Shooting with a truncated series for a sextic-plus-octic potential in five dimensions

A particle in five dimensions has H = −∇² + V with V = 2r⁸ − 2r⁶ (ħ²/2m = 1). E₀ is its lowest energy. Enclose E₀ with a few terms of a Taylor series.

The ground state has no node, so work among radial states. Here ∇²ψ = ψ″ + 4ψ′/r, with weight r⁴.

Solve (H − E)Pφ = 0 by a series P = Σcₙrⁿ with c₀ = 1, and cut it off, leaving (H − E)Pφ = Rφ. If P > 0 and R ≥ 0, Barta's inequality gives E₀ ≥ E. If R ≤ 0 up to a first zero of P, then Pφ cut off there is a trial state, and E₀ ≤ E.

With E = 7 and φ = e^(−2r²), n(n + 3)cₙ = (8n − 3)cₙ₋₂ − 16cₙ₋₄ − 2cₙ₋₈ + 2cₙ₋₁₀. So c₂ = 13/10 and c₄ = (377/10 − 16)/28 = 31/40. Stopping there,
  P = 31r⁴/40 + 13r²/10 + 1 > 0
  R = 31r¹²/20 + 21r¹⁰/20 − 3r⁸/5 − 72r⁶/5 + 563r⁴/40 = r⁶(r² − 1)²(31r²/20 + 83/20) + (123/20)r⁴(r² − 371/246)² + 857r⁴/9840 ≥ 0
so E₀ ≥ 7.

With E = 10 and φ = e^(−2r²), n(n + 3)cₙ = (8n − 6)cₙ₋₂ − 16cₙ₋₄ − 2cₙ₋₈ + 2cₙ₋₁₀. So c₂ = 10/10 = 1, c₄ = (26 − 16)/28 = 5/14, c₆ = (15 − 16)/54 = −1/54, c₈ = (−29/27 − 40/7 − 2)/88 = −151/1512 and c₁₀ = (−5587/756 + 8/27 − 2 + 2)/130 = −5363/98280. Stopping there,
  P(2) = 1 + 4 + 40/7 − 32/27 − 4832/189 − 686464/12285 < 0
  −R = 5363r¹⁸/49140 + 53r¹⁶/585 − 41r¹⁴/252 − 6652r¹²/4095 + 19927r¹⁰/9828 = r¹⁰(r² − 3/2)²(5363r⁴/49140 + 6847r²/16380 + 11083/13104) + r¹⁰(1507/12096 − 181r²/6552) ≥ 0 up to r = 2
so E₀ ≤ 10.

So 7.00 ≤ E₀ ≤ 10.00, a gap of 33% of the zero-point energy (9.02). Numerically (uncertified) E₀ ≈ 8.810. On the same scale the lower bound misses it by 20%, and the upper by 13%.